Raising a lower bound with T1 and T2 operators, a few at a time: one C–O π bond and one C–S σ bond of the molecule CC(=O)SN

The molecule C₂H₅NOS (SMILES CC(=O)SN, with its heavy atoms numbered from the left). Bond lengths in Å: C2–O 1.20; C2–S 1.77. We keep 4 electrons in 4 atom-centred combinations of RHF/6-31G orbitals, and freeze the other 44. They are 1 = sp(C2→S), 2 = sp(S→C2), 3 = p(C2), 4 = p(O).

Let a_p and b_p remove an up and a down electron from orbital p, and E_pq = a_p†a_q + b_p†b_q. Then H = Σ h_pq E_pq + ½ Σ (pq|rs) (E_pq E_rs − δ_qr E_ps) is defined by these rounded integrals, with h_pq = h_qp and (pq|rs) = (qp|rs) = (rs|pq). Any others are set to zero. That can drop small repulsion integrals. With that and the rounding, this H is only a model of the active space. Energies are in millihartree.
h11 = −1886, h22 = −1472, h33 = −1621, h44 = −1668, h12 = −415, h13 = −2, h14 = −1, h24 = −2, h34 = −169
(11|11) = 778, (11|22) = 416, (11|33) = 597, (11|44) = 357, (22|22) = 569, (22|33) = 331, (22|44) = 239, (33|33) = 614, (33|44) = 361, (44|44) = 800
(12|12) = 16, (13|13) = 60, (14|14) = 2, (23|23) = 2, (24|24) = 2, (34|34) = 5
(11|12) = 28, (11|13) = 2, (11|34) = −8, (22|12) = 34, (22|34) = −8, (33|12) = 7, (33|13) = 2, (33|34) = −3, (44|12) = −10, (44|34) = −6
(13|14) = −3, (13|23) = 2, (13|24) = 2

E₀ is the lowest energy of this finite-basis H for 4 electrons with total spin 0. ⟨H⟩ is linear in the moments γ_pq = ⟨E_pq⟩ and Γ(pq|rs) = ⟨E_pq E_rs⟩ − δ_qr γ_ps, the spin-free one- and two-electron reduced density matrices (RDMs). As H is real, we can take the state to be real, with γ_pq = γ_qp and Γ(pq|rs) = Γ(rs|pq) = Γ(qp|sr). Minimizing ⟨H⟩ over all values of the moments that meet a chosen set of necessary conditions is a semidefinite program, and gives a lower bound (the variational 2-RDM method, or bootstrap).

Our operators are the excitations E_pq, the triplet excitations M_pq = √6 b_p†a_q, the singlet pairs S_pq = b_q a_p + b_p a_q, the triplet pairs T_pq = √6 a_q a_p, the hole pairs S† and T†, and c_p = √2 a_p and c†. The square roots only clear fractions. Averaging a state over all directions of its spin leaves γ and Γ unchanged, so we always do so, for trial states too. Then γ and Γ determine the averages of our operators' products, through ⟨a_p†a_q⟩ = γ_pq/2, ⟨a_p†b_r†b_s a_q⟩ = [2Γ(pq|rs) + Γ(ps|rq)]/6 and ⟨a_p†a_r†a_s a_q⟩ = [Γ(pq|rs) − Γ(ps|rq)]/6, and the same with a and b exchanged.

The N-representability conditions that we impose are:
- Sum rules, two for the number of electrons and one for the total spin: Σ γ_pp = 4, Σ_r Γ(pq|rr) = 3γ_pq and Σ_r Γ(pr|rq) = 0.
- The square O†O has ⟨O†O⟩ ≥ 0 for every real combination O of the operators in a chosen basis, so that their moment matrix ⟨A†B⟩ is positive semidefinite. It has a block for each type of operator, and the constant 1 counts as type E. Complete blocks give the P (S, T), Q (S†, T†) and G (E, M) conditions.

For a cubic operator O, the three-body terms cancel in the anticommutator {O†, O} = O†O + OO†, which we take as its square. So ⟨{O†, O}⟩ ≥ 0 is one more condition on the same moments (Erdahl). Cubic operators in the basis get blocks of their own, with entries ⟨{A†, B}⟩. The blocks Ec and Ma hold the products E_pq c_r (spin 1/2) and M_pq a_r (spin 3/2), and if complete they give the T2 condition. Sc and Ta hold S_pq c_r (spin 1/2) and T_pq a_r (spin 3/2), and give T1. Not all are independent, as S_pq c_r + S_qr c_p + S_rp c_q = 0.

This H is small enough to diagonalize, so we do that first. To make a trial state, we take the main kets of the exact lowest state, and optimize and round their amplitudes. This trial state, which we don't normalize, gives an upper bound. In its kets, pq creates the singlet pair a_p†b_q† + a_q†b_p†, and pp creates a_p†b_p†.
ψ = 200|12 44⟩ + 185|12 34⟩ + 181|11 44⟩ + 161|22 44⟩ + 158|22 34⟩ + 148|11 34⟩ + 73|12 33⟩ + 69|22 33⟩ + 55|11 33⟩ + 10|13 24⟩ − 8|33 44⟩
Its energy is U ≈ −5305.987, and its correlation energy, counted from the determinant of its most occupied natural orbitals, is 39. The orbitals hold 1.00, 1.00, 0.68 and 1.32 electrons. By the gap we mean U minus the lower bound, and by a gain or loss a rise or fall of the lower bound. We also use E₀ to judge our progress and decide when to stop.

We start with every linear and quadratic operator in the basis. The bound is then −5307.463.

At each step we look for single operators or small groups that would rule out the current minimizer, and shortlist them, mainly by cheap estimates that use ψ. We try each candidate by solving again, and keep the one that raises the bound most per operator. Those that we show or work through are picked afterwards: the winner, and a sample that favours large gains and violations. Choices are made before rounding, and ties or very near ties are broken arbitrarily. Gains, losses and computed bounds follow from the rounded gaps, so a very small gain or loss shows as zero. Moments, matrix entries, weights and other diagnostics are each rounded from unrounded values, so they can disagree in the last digits, or show as zero when small. Numbers are computed in floating point unless they are called proved. Proved bounds are rounded outwards, and the windows between them come from the printed numbers, as do percentages. By the minimizer we mean the optimal moments, taken near their analytic centre if they aren't unique.

In tables, O combines the new operators, and perhaps some already in the basis, so that its square has a negative average at the minimizer.

Steps 1 to 6, showing only what we keep:
step | gap | add | O | ⟨{O†, O}⟩ | in ψ | gain
1 | 1.476 | E31c2, E32c1 | E31c2 − 0.9 E32c1 | −0.0089 | 0.0054 | 0.402
2 | 1.074 | E31c1, E42c2 | E31c2 − 0.6 E32c1 + 0.3 E42c2 − 0.14 E31c1 | −0.0053 | 0.0033 | 0.361
3 | 0.713 | E24c2 | E31c2 − 0.72 E32c1 + 0.2 E42c2 − 0.1 E31c1 − 0.03 E24c2 | −0.0015 | 0.0022 | 0.107
4 | 0.606 | E24c1 | E31c2 − 0.7 E32c1 + 0.21 E42c2 − 0.1 E31c1 + 0.05 E24c1 − 0.05 E24c2 | −0.0026 | 0.0020 | 0.176
5 | 0.430 | E42c1 | E31c2 − 0.7 E32c1 + 0.28 E42c2 + 0.1 E42c1 + 0.04 E24c1 − 0.04 E24c2 | −0.00051 | 0.0010 | 0.035
6 | 0.395 | E32c2 | E31c1 − 0.8 E32c2 + 0.3 E42c1 + 0.2 E42c2 + 0.1 E32c1 | −0.00091 | 0.0013 | 0.025

The dual solution is a certificate: it writes ⟨H⟩ as the bound plus nonnegative terms, such as weighted squares. A term's slack is its value in ψ, so the slacks add up to the gap and show where the bound, or ψ, falls short. In a tight certificate, an operator's square can therefore have a large weight only if the operator nearly annihilates ψ. A certificate's split into squares isn't unique, so squares that we quote in different places can come from different splits. If a square averages to −v at the minimizer, forcing it up to zero should raise the bound by about kv²/2, where k is its stiffness. A new operator often gains more than that, since it allows other squares too. One extra solve gives the stiffness of every square: 1/k = gᵀ(∇²Φ)⁻¹g, where g is the gradient of that average with respect to the independent moments, and Φ = −μ Σ log det is the interior-point solver's barrier, summed over the blocks and scalar inequalities, at the central path's point with μ = gap/200.

Step 7. The gap is 0.370. We try 51 candidates, and show 10.
Terms with most slack, taking at most one from each block: the square of E33 + 0.8 E11 + 0.55 E22 − 2.38 + … with weight 278 has 0.11; the square of E31c2 − 0.69 E32c1 + 0.3 E42c2 + 0.13 E42c1 + … with weight 85 has 0.08; the square of M43 + 0.46 M21 + 0.38 M12 + 0.22 M33 + … with weight 27 has 0.027.
The off-diagonal moments that lower the minimizer's energy most, relative to ψ, are Γ(13|13) = −0.012 (−0.008 in ψ; coefficient 60 in ⟨H⟩, counting every term with this moment), Γ(12|44) = 1.303 (1.297 in ψ; coefficient −20 in ⟨H⟩), Γ(12|33) = 0.667 (0.674 in ψ; coefficient 14 in ⟨H⟩) and γ24 = 0.010 (0.000 in ψ; coefficient −4 in ⟨H⟩).
add | lowest eigenvector of the enlarged matrix | eigenvalue −v | eigenvector's square in ψ | k | kv²/2 | gain
E12c3 | 0.6 E31c2 + 0.4 E31c1 − 0.4 E32c1 + 0.007 E12c3 + … | −0.00015 | 0.00064 | 2600000 | 0.029 | 0.015
E12c4 | 0.6 E31c2 + 0.5 E31c1 − 0.4 E32c2 − 0.007 E12c4 + … | −0.00014 | 0.00065 | 1800000 | 0.018 | 0.012
E21c3 | 0.6 E31c2 + 0.4 E31c1 − 0.4 E32c1 − 0.006 E21c3 + … | −0.00011 | 0.00064 | 2800000 | 0.017 | 0.012
E21c4, E33c4, E44c3 | 0.6 E31c2 + 0.5 E31c1 − 0.4 E32c2 − 0.3 E32c1 + … | −0.00037 | 0.00056 | 890000 | 0.061 | 0.033
E22c4 | 0.7 E31c2 − 0.4 E32c1 + 0.4 E31c1 − 0.012 E22c4 + … | −0.00018 | 0.00065 | 2000000 | 0.032 | 0.018
E33c2 | 0.8 E31c2 − 0.6 E32c1 + 0.2 E42c2 + 0.008 E33c2 + … | −0.00010 | 0.00064 | 420000 | 0.002 | 0.005
E41c1 | 0.5 E41c1 − 0.5 E42c2 − 0.5 E32c1 + 0.5 E31c2 + … | −0.00089 | 0.00045 | 34000 | 0.013 | 0.020
E44c1 | 0.8 E31c2 − 0.6 E32c1 − 0.2 E31c1 − 0.008 E44c1 + … | −0.00028 | 0.00069 | 110000 | 0.004 | 0.011
M31a4, M32a3, M32a4 | 0.8 M31a4 − 0.5 M32a3 − 0.4 M32a4 | −0.012 | 0.012 | 500 | 0.036 | 0.017
S13c4, S33c2, S34c2 | 0.8 S13c4 + 0.5 S33c2 + 0.2 S34c2 | −0.0072 | 0.0023 | 2200 | 0.057 | 0.025
We keep E41c1, which takes two electrons from sp(C2→S) and puts one into p(O). To see why E41c1 and E42c2 go together, note that (E41c1)†|22 44⟩ = (E42c2)†|11 44⟩. These kets have amplitudes 161 and 181 in ψ, so they cancel in the adjoint of E41c1 − 0.89 E42c2. Its square averages to 0.0047 in ψ, against 0.40 for E41c1 alone. The new certificate has E41c1 in the square of E42c2 − 0.8 E32c2 + 0.8 E31c1 − 0.76 E41c1 + …, with weight 24.

Step 8. The gap is 0.350. We try 51 candidates, and show 9.
The minimizer has Γ(12|43) = 0.931 (0.918 in ψ; coefficient 0 in ⟨H⟩) and Γ(12|33) = 0.668 (0.674 in ψ; coefficient 14 in ⟨H⟩). For A = M31a4, B = M32a3 and C = M32a4,
⟨{A†, A}⟩ = 3γ33 − 2Γ(11|33) + Γ(11|44) − Γ(13|31) − Γ(14|41) − 2Γ(33|44) − Γ(34|43) = 1.308
⟨{A†, B}⟩ = Γ(12|43) − Γ(13|42) = 1.379, ⟨{B†, B}⟩ = 3γ33 − Γ(22|33) − 2Γ(23|32) − 3Γ(33|33) = 1.712
⟨{A†, C}⟩ = −2Γ(12|33) + Γ(12|44) − Γ(13|32) − Γ(14|42) = 0.951, ⟨{B†, C}⟩ = Γ(22|34) − Γ(23|42) − 3Γ(33|34) = 0.625, ⟨{C†, C}⟩ = 3γ33 − 2Γ(22|33) + Γ(22|44) − Γ(23|32) − Γ(24|42) − 2Γ(33|44) − Γ(34|43) = 1.165
So O = A − 0.6B − 0.5C has ⟨{O†, O}⟩ = −0.015, against 0.021 in ψ.
Adding M31a4, M32a3 and M32a4 would give the enlarged matrix the lowest eigenvalue −0.010, whose eigenvector's square has stiffness 460, which suggests a gain of 0.023. They gain 0.010, though none of them helps alone.
Other candidates:
add | eigenvector | −v | in ψ | k | kv²/2 | gain
E11c2 | 0.7 E31c2 − 0.6 E32c1 + 0.2 E41c1 + 0.02 E11c2 + … | −0.0011 | 0.0015 | 23000 | 0.014 | 0.030
E12c3 | 0.6 E42c2 + 0.5 E31c2 − 0.3 E32c2 + 0.008 E12c3 + … | −0.00020 | 0.00060 | 2500000 | 0.050 | 0.023
E12c4, E21c4 | 0.5 E31c1 + 0.5 E31c2 − 0.4 E32c2 − 0.3 E32c1 + … | −0.00030 | 0.00054 | 750000 | 0.034 | 0.026
E32c4 | 0.7 E31c2 − 0.6 E32c1 + 0.2 E41c1 − 0.03 E32c4 + … | −0.0010 | 0.0014 | 17000 | 0.009 | 0.020
E33c2 | 0.7 E31c2 − 0.6 E32c1 + 0.3 E41c1 + 0.016 E33c2 + … | −0.00040 | 0.00091 | 80000 | 0.006 | 0.014
E34c2 | 0.8 E31c2 − 0.6 E32c1 + 0.2 E41c1 + 0.019 E34c2 + … | −0.0011 | 0.0016 | 18000 | 0.011 | 0.024
S13c4, S33c1, S33c2 | 0.8 S13c4 + 0.6 S33c2 + 0.3 S33c1 | −0.010 | 0.0067 | 810 | 0.041 | 0.016
S13c4, S33c2, S44c1 | 0.9 S13c4 + 0.4 S33c2 + 0.2 S44c1 | −0.0063 | 0.0019 | 2200 | 0.044 | 0.019
We keep E11c2, which takes two electrons from sp(C2→S) and sp(S→C2) and puts one into sp(C2→S).

Step 9. The gap is 0.320. We try 43 candidates, and show 9.
The minimizer has Γ(13|42) = −0.448 (−0.439 in ψ; coefficient 4 in ⟨H⟩) and Γ(12|33) = 0.668 (0.674 in ψ; coefficient 14 in ⟨H⟩). For A = S13c4, B = S33c2 and C = S33c1,
⟨{A†, A}⟩ = 4 − 2γ11 − 2γ33 − 2γ44 + 2Γ(11|33) + Γ(11|44) + 2Γ(13|31) + Γ(33|44) = 0.539
⟨{A†, B}⟩ = 2Γ(13|42) = −0.896, ⟨{B†, B}⟩ = 8 − 4γ22 − 8γ33 + 4Γ(22|33) + 4Γ(33|33) = 1.743
⟨{A†, C}⟩ = 2γ34 + 2Γ(13|41) − 2Γ(33|34) = 0.404, ⟨{B†, C}⟩ = −4γ12 + 4Γ(12|33) = −1.269, ⟨{C†, C}⟩ = 8 − 4γ11 − 8γ33 + 4Γ(11|33) + 4Γ(33|33) = 1.55
So O = A + 0.8B + 0.4C has ⟨{O†, O}⟩ = −0.020, against 0.013 in ψ.
Adding S13c4, S33c1 and S33c2 would give eigenvalue −0.011 and stiffness 710, so we expect 0.043. They gain 0.019, though none of them helps alone.
Other candidates:
add | eigenvector | −v | in ψ | k | kv²/2 | gain
E11c3 | 0.6 E31c2 + 0.5 E42c2 − 0.4 E32c1 − 0.006 E11c3 + … | −0.00010 | 0.00066 | 2900000 | 0.015 | 0.011
E12c3 | 0.6 E42c2 + 0.5 E31c2 − 0.3 E41c1 + 0.008 E12c3 + … | −0.00020 | 0.00062 | 2300000 | 0.046 | 0.023
E13c2 | 0.6 E31c2 + 0.6 E42c2 − 0.3 E32c1 − 0.009 E13c2 + … | −0.000048 | 0.00068 | 3800000 | 0.004 | 0.005
E21c3 | 0.6 E42c2 + 0.5 E31c2 − 0.4 E41c1 − 0.007 E21c3 + … | −0.00016 | 0.00060 | 2800000 | 0.036 | 0.018
E22c4 | 0.7 E31c2 + 0.4 E42c2 − 0.4 E32c1 − 0.012 E22c4 + … | −0.00020 | 0.00071 | 1800000 | 0.036 | 0.021
E23c2 | 0.8 E31c2 − 0.6 E32c1 − 0.2 E31c1 − 0.006 E23c2 + … | −0.000021 | 0.00046 | 5000000 | 0.001 | 0.002
M31a4, M32a3, M32a4 | 0.8 M31a4 − 0.5 M32a3 − 0.4 M32a4 | −0.012 | 0.012 | 400 | 0.029 | 0.012
S13c4, S24c3, S44c1 | 0.8 S24c3 + 0.5 S44c1 + 0.3 S13c4 | −0.0067 | 0.0020 | 1900 | 0.043 | 0.019
We keep E12c3, which takes two electrons from sp(S→C2) and p(C2) and puts one into sp(C2→S).

Step 10. The gap is 0.297. We try 43 candidates, and show 7.
The minimizer has Γ(13|42) = −0.447 (−0.439 in ψ; coefficient 4 in ⟨H⟩) and Γ(12|33) = 0.668 (0.674 in ψ; coefficient 14 in ⟨H⟩). For A = S13c4, B = S33c2 and C = S33c1,
⟨{A†, A}⟩ = 4 − 2γ11 − 2γ33 − 2γ44 + 2Γ(11|33) + Γ(11|44) + 2Γ(13|31) + Γ(33|44) = 0.538
⟨{A†, B}⟩ = 2Γ(13|42) = −0.894, ⟨{B†, B}⟩ = 8 − 4γ22 − 8γ33 + 4Γ(22|33) + 4Γ(33|33) = 1.743
⟨{A†, C}⟩ = 2γ34 + 2Γ(13|41) − 2Γ(33|34) = 0.404, ⟨{B†, C}⟩ = −4γ12 + 4Γ(12|33) = −1.266, ⟨{C†, C}⟩ = 8 − 4γ11 − 8γ33 + 4Γ(11|33) + 4Γ(33|33) = 1.55
So O = A + 0.8B + 0.4C has ⟨{O†, O}⟩ = −0.016, against 0.013 in ψ.
Adding S13c4, S33c1 and S33c2 would give eigenvalue −0.0087 and stiffness 610, so we expect 0.023. They gain 0.012, though none of them helps alone.
Other candidates:
add | eigenvector | −v | in ψ | k | kv²/2 | gain
E11c3 | 0.6 E31c2 + 0.5 E42c2 + 0.3 E31c1 − 0.019 E11c3 + … | −0.00055 | 0.00028 | 520000 | 0.079 | 0.067
E13c1 | 0.6 E31c2 + 0.6 E42c2 − 0.4 E32c1 + 0.03 E13c1 + … | −0.00028 | 0.00051 | 1500000 | 0.059 | 0.035
E13c2 | 0.6 E42c2 + 0.4 E31c1 + 0.4 E31c2 + 0.025 E13c2 + … | −0.00011 | 0.00045 | 2400000 | 0.015 | 0.012
E23c1 | 0.6 E42c2 + 0.6 E31c2 − 0.4 E41c1 + 0.023 E23c1 + … | −0.00029 | 0.00051 | 1400000 | 0.059 | 0.036
E41c2 | 0.4 E42c2 + 0.4 E32c1 − 0.4 E41c1 + 0.2 E41c2 + … | −0.00013 | 0.00019 | 440000 | 0.004 | 0.007
E44c3 | 0.6 E42c2 + 0.5 E31c2 − 0.4 E41c1 − 0.012 E44c3 + … | −0.00028 | 0.00046 | 1900000 | 0.074 | 0.036
We keep E11c3, which takes two electrons from sp(C2→S) and p(C2) and puts one into sp(C2→S).

Step 11. The gap is 0.230. We try 44 candidates, and show 6.
add | eigenvector | −v | in ψ | k | kv²/2 | gain
E14c1 | 0.8 E31c2 − 0.6 E32c1 + 0.2 E41c1 + 0.005 E14c1 + … | −0.000028 | 0.00029 | 5700000 | 0.002 | 0.002
E14c2, E34c3 | 0.8 E31c2 − 0.5 E32c1 + 0.3 E42c2 − 0.1 E41c1 + … | −0.000061 | 0.00026 | 3800000 | 0.007 | 0.008
E23c1 | 0.7 E42c2 + 0.5 E31c2 − 0.5 E41c1 + 0.013 E23c1 + … | −0.000054 | 0.00022 | 3600000 | 0.005 | 0.007
E32c4 | 0.7 E31c2 − 0.6 E32c1 + 0.2 E41c1 − 0.006 E32c4 + … | −0.000040 | 0.00030 | 380000 | <0.001 | 0.000
E34c2 | 0.8 E31c2 − 0.6 E32c1 + 0.2 E42c2 + 0.004 E34c2 + … | −0.000035 | 0.00028 | 530000 | <0.001 | 0.000
E41c2 | 0.5 E31c2 − 0.5 E32c1 + 0.3 E41c1 − 0.2 E41c2 + … | −0.00024 | 0.00011 | 390000 | 0.011 | 0.016
We keep E41c2, which takes two electrons from sp(C2→S) and sp(S→C2) and puts one into p(O).

Step 12. The gap is 0.214. We try 44 candidates, and show 7.
Terms with most slack: the square of E33 + 0.72 E11 + 0.54 E43 − 2.22 + … with weight 296 has 0.10; the square of S33 + 0.61 S11 − 0.42 S12 − 0.33 S34 + … with weight 19 has 0.021; the square of S44† + 0.74 S34† + 0.31 S33† + 0.09 S12† + … with weight 52 has 0.020.
The minimizer has Γ(13|14) = 0.001 (0.006 in ψ; coefficient −6 in ⟨H⟩) and Γ(13|13) = −0.0100 (−0.0076 in ψ; coefficient 60 in ⟨H⟩). For A = M41a2, B = M31a2, C = M12a3 and D = M21a3,
⟨{A†, A}⟩ = 3γ44 + Γ(11|22) − 2Γ(11|44) − Γ(12|21) − Γ(14|41) − 2Γ(22|44) − Γ(24|42) = 0.0012
⟨{A†, B}⟩ = 3γ34 − 2Γ(11|34) − Γ(13|41) − 2Γ(22|34) − Γ(23|42) = 0, ⟨{B†, B}⟩ = 3γ33 + Γ(11|22) − 2Γ(11|33) − Γ(12|21) − Γ(13|31) − 2Γ(22|33) − Γ(23|32) = 0.0018
⟨{A†, C}⟩ = 3Γ(13|14) = 0.0038, ⟨{B†, C}⟩ = 3Γ(13|13) = −0.0301, ⟨{C†, C}⟩ = 3γ11 − 2Γ(11|22) − 2Γ(11|33) − Γ(12|21) − Γ(13|31) + Γ(22|33) − Γ(23|32) = 1.3321
⟨{A†, D}⟩ = −3Γ(23|24) = −0.0083, ⟨{B†, D}⟩ = −3Γ(23|23) = 0.0241, ⟨{C†, D}⟩ = −3Γ(12|12) = −1.2538, ⟨{D†, D}⟩ = 3γ22 − 2Γ(11|22) + Γ(11|33) − Γ(12|21) − Γ(13|31) − 2Γ(22|33) − Γ(23|32) = 1.1898
So O = A + 0.9B + 0.6C + 0.6D has ⟨{O†, O}⟩ = −0.0041, against 0.0021 in ψ.
Adding M12a3, M21a3, M31a2 and M41a2 would give eigenvalue −0.0018 and stiffness 6800, so we expect 0.011. They gain 0.007.
Other candidates:
add | eigenvector | −v | in ψ | k | kv²/2 | gain
E23c1 | 0.6 E42c2 + 0.5 E31c2 − 0.4 E41c1 + 0.014 E23c1 + … | −0.000067 | 0.00019 | 2700000 | 0.006 | 0.010
E32c4 | 0.7 E31c2 − 0.6 E32c1 + 0.2 E32c2 − 0.008 E32c4 + … | −0.000066 | 0.00020 | 220000 | <0.001 | 0.001
E33c4, E34c4, E43c4 | 0.6 E42c2 − 0.4 E41c1 − 0.4 E32c2 + 0.4 E31c2 + … | −0.00018 | 0.00034 | 440000 | 0.007 | 0.016
M11a2, M31a3, M31a4, M32a4, M42a3 | 0.6 M42a3 + 0.5 M11a2 − 0.4 M31a4 + 0.4 M32a4 + … | −0.0025 | 0.00075 | 4800 | 0.015 | 0.035
S14c3, S33c1, S33c2, S34c2, S44c1 | 0.7 S44c1 − 0.5 S33c1 − 0.3 S34c2 + 0.3 S14c3 + … | −0.0032 | 0.00056 | 4200 | 0.022 | 0.057
S14c3, S33c1, S34c2, S44c1, S44c2 | 0.7 S44c1 + 0.5 S14c3 − 0.4 S33c1 − 0.2 S44c2 + … | −0.0032 | 0.00070 | 4400 | 0.023 | 0.049
We keep S14c3, S33c1, S33c2, S34c2 and S44c1. Note that S44c1|11 44⟩ = S34c2|12 34⟩. These kets have amplitudes 181 and 185 in ψ, so they cancel in S44c1 − 0.98 S34c2. Its square averages to 0.39 in ψ, against 1.7 for S44c1 alone. The new certificate has S34c2 in the square of S44c1 + 0.68 S14c3 − 0.64 S33c1 − 0.42 S34c2 + …, with weight 21.

Step 13. The gap is 0.157. We try 50 candidates, and show 10.
For A = S13c4, B = S44c1, C = S33c1 and D = S34c2,
⟨{A†, A}⟩ = 4 − 2γ11 − 2γ33 − 2γ44 + 2Γ(11|33) + Γ(11|44) + 2Γ(13|31) + Γ(33|44) = 0.5316
⟨{A†, B}⟩ = 2γ34 − 2Γ(11|34) − 2Γ(13|41) − 2Γ(34|44) = −0.3874, ⟨{B†, B}⟩ = 8 − 4γ11 − 8γ44 + 4Γ(11|44) + 4Γ(44|44) = 1.7422
⟨{A†, C}⟩ = 2γ34 + 2Γ(13|41) − 2Γ(33|34) = 0.4030, ⟨{B†, C}⟩ = 4Γ(34|34) = 1.0550, ⟨{C†, C}⟩ = 8 − 4γ11 − 8γ33 + 4Γ(11|33) + 4Γ(33|33) = 1.5581
⟨{A†, D}⟩ = γ12 − Γ(12|33) − Γ(13|32) + Γ(14|42) = 0.0017, ⟨{B†, D}⟩ = 2Γ(12|43) = 1.8377, ⟨{C†, D}⟩ = 2Γ(12|34) = 1.6777, ⟨{D†, D}⟩ = 4 − 2γ22 − 2γ33 − 2γ44 + Γ(22|33) + Γ(22|44) + 2Γ(33|44) + 2Γ(34|43) = 2.346
So O = A + 0.84B − 0.5C − 0.3D has ⟨{O†, O}⟩ = −0.0024, against 0.00044 in ψ.
Adding S13c4 would give eigenvalue −0.0013 and stiffness 44000, so we expect 0.037. It gains 0.037.
Other candidates:
add | eigenvector | −v | in ψ | k | kv²/2 | gain
E23c1, E43c4 | 0.6 E31c2 + 0.6 E42c2 − 0.4 E41c1 − 0.4 E32c1 + … | −0.000074 | 0.00016 | 2800000 | 0.008 | 0.009
E31c3 | 0.7 E31c2 − 0.6 E32c1 + 0.2 E41c1 − 0.007 E31c3 + … | −0.000052 | 0.00020 | 360000 | <0.001 | 0.001
E31c4 | 0.7 E31c2 − 0.6 E32c1 + 0.2 E41c1 − 0.007 E31c4 + … | −0.000058 | 0.00019 | 220000 | <0.001 | 0.001
E34c2 | 0.8 E31c2 − 0.5 E32c1 + 0.2 E42c2 + 0.006 E34c2 + … | −0.000073 | 0.00023 | 220000 | 0.001 | 0.002
S11c2 | 0.6 S11c2 − 0.5 S44c1 − 0.4 S14c3 + 0.3 S33c1 + … | −0.0010 | 0.00012 | 22000 | 0.011 | 0.005
S11c2, S24c3, S44c2 | 0.6 S11c2 + 0.5 S33c2 − 0.4 S44c2 − 0.3 S24c3 + … | −0.0026 | 0.00015 | 7100 | 0.024 | 0.034
S11c2, S44c2 | 0.6 S11c2 + 0.5 S33c2 + 0.4 S34c2 − 0.4 S44c2 + … | −0.0023 | 0.00017 | 7500 | 0.020 | 0.026
S22c1 | 0.8 S22c1 + 0.4 S44c1 − 0.4 S33c1 + 0.3 S14c3 + … | −0.00032 | 0.00028 | 3600 | <0.001 | 0.000
S34c1 | 0.6 S44c1 − 0.6 S34c1 − 0.4 S33c1 − 0.4 S14c3 + … | −0.0010 | <0.00001 | 98000 | 0.049 | 0.037
We keep S13c4, which takes three electrons from sp(C2→S), p(C2) and p(O). The new certificate has S13c4 in the square of S13c4 + 0.77 S44c1 − 0.46 S33c1 − 0.23 S34c2 + …, with weight 22, and its cross terms with S13c4 supply 10 of the coefficient 14 of Γ(12|33) in ⟨H⟩.

Step 14. The gap is 0.120. We try 51 candidates, and show 7.
Terms with most slack: the square of E11 + 0.54 E21 − 0.53 E12 − 1.09 + … with weight 229 has 0.027; the square of S44† + 0.85 S34† + 0.4 S33† + 0.14 S12† + … with weight 81 has 0.020.
(a) For A = S23c4, B = S34c2, C = S33c1 and D = S14c3,
⟨{A†, A}⟩ = 4 − 2γ22 − 2γ33 − 2γ44 + 2Γ(22|33) + Γ(22|44) + 2Γ(23|32) + Γ(33|44) = 0.64569
⟨{A†, B}⟩ = −2 + γ22 + γ33 + γ44 − Γ(22|33) − Γ(23|32) + Γ(24|42) − Γ(33|44) − Γ(34|43) = −1.22993, ⟨{B†, B}⟩ = 4 − 2γ22 − 2γ33 − 2γ44 + Γ(22|33) + Γ(22|44) + 2Γ(33|44) + 2Γ(34|43) = 2.34565
⟨{A†, C}⟩ = 2Γ(14|32) = −0.87374, ⟨{B†, C}⟩ = 2Γ(12|34) = 1.67906, ⟨{C†, C}⟩ = 8 − 4γ11 − 8γ33 + 4Γ(11|33) + 4Γ(33|33) = 1.5605
⟨{A†, D}⟩ = γ12 − Γ(12|33) − Γ(12|44) − Γ(13|32) − Γ(14|42) = −0.00005, ⟨{B†, D}⟩ = γ12 − Γ(12|44) + Γ(13|32) − Γ(14|42) = −0.0017, ⟨{C†, D}⟩ = 2γ34 − 2Γ(11|34) − 2Γ(13|41) − 2Γ(33|34) = 0.4425, ⟨{D†, D}⟩ = 4 − 2γ11 − 2γ33 − 2γ44 + Γ(11|33) + 2Γ(11|44) + 2Γ(14|41) + Γ(33|44) = 0.646
So O = A + 0.62B − 0.13C + 0.09D has ⟨{O†, O}⟩ = −0.00020, against 0.000020 in ψ.
Adding S23c4 would give eigenvalue −0.00016 and stiffness 230000, so we expect 0.003. It gains 0.009.
(b) The minimizer has Γ(14|23) = 0.013 (0.008 in ψ; coefficient 0 in ⟨H⟩). For A = S11c2, B = S13c4 and C = S14c3,
⟨{A†, A}⟩ = 8 − 8γ11 − 4γ22 + 4Γ(11|11) + 4Γ(11|22) = 0.00156
⟨{A†, B}⟩ = 2Γ(13|24) = 0.02112, ⟨{B†, B}⟩ = 4 − 2γ11 − 2γ33 − 2γ44 + 2Γ(11|33) + Γ(11|44) + 2Γ(13|31) + Γ(33|44) = 0.5315
⟨{A†, C}⟩ = 2Γ(14|23) = 0.02543, ⟨{B†, C}⟩ = −2 + γ11 + γ33 + γ44 − Γ(11|33) − Γ(11|44) − Γ(13|31) − Γ(14|41) + Γ(34|43) = 0.5840, ⟨{C†, C}⟩ = 4 − 2γ11 − 2γ33 − 2γ44 + Γ(11|33) + 2Γ(11|44) + 2Γ(14|41) + Γ(33|44) = 0.6463
So O = A + 0.4B − 0.4C has ⟨{O†, O}⟩ = −0.00032, against 0.00084 in ψ.
Adding S11c2 would give eigenvalue −0.00065 and stiffness 33000, so we expect 0.007. It gains 0.009.
Gains from other candidates: E13c2 and E33c4 → 0.006; M41a2 and M43a4 → 0.005; S11c2 and S44c2 → 0.014; S24c3 → 0.009; S44c2 → 0.001.
We keep S23c4, which takes three electrons from sp(S→C2), p(C2) and p(O). Note that S23c4|12 34⟩ = −0.5 S34c2|12 34⟩ and S23c4|13 24⟩ = −0.5 S34c2|12 34⟩. In ψ, |12 34⟩ and |13 24⟩ have amplitudes 185 and 10, so they cancel in S23c4 + 0.53 S34c2. Its square averages to 0.0011 in ψ, against 0.65 for S23c4 alone. The new certificate has S23c4 in the square of S23c4 + 0.67 S13c4 + 0.53 S34c2 + 0.35 S44c1 + …, with weight 73, and its cross terms with S23c4 supply −191 of the coefficient −830 of γ12 in ⟨H⟩.

Step 15. The gap is 0.111. We try 50 candidates, and show 6.
Off the diagonal, the energy is lowered most by Γ(13|13) = −0.0093 (−0.0076 in ψ; coefficient 60 in ⟨H⟩), γ24 = 0.009 (0.000 in ψ; coefficient −4 in ⟨H⟩), Γ(11|12) = 0.4904 (0.4910 in ψ; coefficient 56 in ⟨H⟩) and Γ(11|13) = −0.004 (0.000 in ψ; coefficient 4 in ⟨H⟩).
add | eigenvector | −v | in ψ | k | kv²/2 | gain
M41a2, M43a4 | 0.9 M41a2 + 0.5 M43a4 | −0.00030 | 0.00045 | 110000 | 0.005 | 0.005
S11c2 | 0.7 S11c2 + 0.5 S13c4 − 0.5 S14c3 − 0.2 S44c1 + … | −0.00061 | 0.00010 | 44000 | 0.008 | 0.007
S11c2, S44c2 | 0.7 S11c2 + 0.5 S33c2 − 0.3 S44c2 + 0.3 S13c4 + … | −0.0011 | 0.00022 | 8400 | 0.005 | 0.010
S11c4 | 0.6 S23c4 + 0.5 S44c1 − 0.4 S33c1 + 0.009 S11c4 + … | −0.00015 | 0.00016 | 370000 | 0.004 | 0.009
S22c4 | 0.6 S23c4 + 0.5 S44c1 − 0.4 S33c1 + 0.01 S22c4 + … | −0.00016 | 0.00016 | 460000 | 0.006 | 0.011
S23c1 | 0.6 S23c4 + 0.5 S44c1 − 0.4 S33c1 − 0.017 S23c1 + … | −0.00018 | 0.00018 | 130000 | 0.002 | 0.007
We keep S22c4, which takes three electrons from sp(S→C2) and p(O).

With 21 operators added, the bound is −5306.087 and the gap is 0.100. We stop here, because little is left to gain in this way.

To judge what completing one block would gain, we can add up kv²/2 over the negative eigenvectors that it would have at the last minimizer:
block | lowest eigenvalue | Σ kv²/2 | gain
Ec | −0.0015 | 0.048 | 0.077
Ma | −0.0013 | 0.011 | 0.040
Sc | −0.0016 | 0.012 | 0.040
Ta | 0 | 0 | 0.000
Completing every cubic block would leave a gap of 0.023.

To see which of the first 14 choices still matter, we take each out of the final basis in turn:
operators | gain when added | loss if removed now
E31c2, E32c1 | 0.402 | 0.147
E31c1, E42c2 | 0.361 | 0.043
E24c2 | 0.107 | 0.018
E24c1 | 0.176 | 0.018
E42c1 | 0.035 | 0.008
E32c2 | 0.025 | 0.026
E41c1 | 0.020 | 0.026
E11c2 | 0.030 | 0.002
E12c3 | 0.023 | 0.046
E11c3 | 0.067 | 0.042
E41c2 | 0.016 | 0.002
S14c3, S33c1, S33c2, S34c2, S44c1 | 0.057 | 0.114
S13c4 | 0.037 | 0.054
S23c4 | 0.009 | 0.019

The sum-of-squares certificate for the conditions that we chose, rounded to rational numbers and verified in exact arithmetic, proves E₀ ≥ −5306.088. These are some of its main squares:
weight | operator | slack
175 | E11 + 0.56 E33 + 0.49 E21 − 1.36 + … | 0.023
138 | S12† + 0.6 S11† + 0.58 S22† + 0.04 S33† + … | 0.004
101 | E42c2 − 0.73 E41c1 − 0.61 E32c2 + 0.59 E31c1 + … | 0.009
100 | S23c4 + 0.61 S13c4 + 0.52 S34c2 + 0.36 S44c1 + … | 0.004
22 | S14c3 + 0.91 S44c1 − 0.77 S13c4 − 0.64 S33c1 + … | 0.001
15 | E31c2 − 0.8 E32c1 + 0.4 E32c2 − 0.39 E31c1 + … | 0.003
Note that E31c2|12 44⟩ = E32c1|12 44⟩. So this ket of ψ is annihilated by E31c2 − E32c1. Its square averages to 0.011 in ψ, against 0.52 for E31c2 alone.

With the trial state, we have proved −5306.088 ≤ E₀ ≤ −5305.986, a window of 0.102, or 0.26% of ψ's correlation energy. Our earlier diagonalization gave E₀ ≈ −5306.009, so the lower bound is off by 0.079 and the upper by 0.023.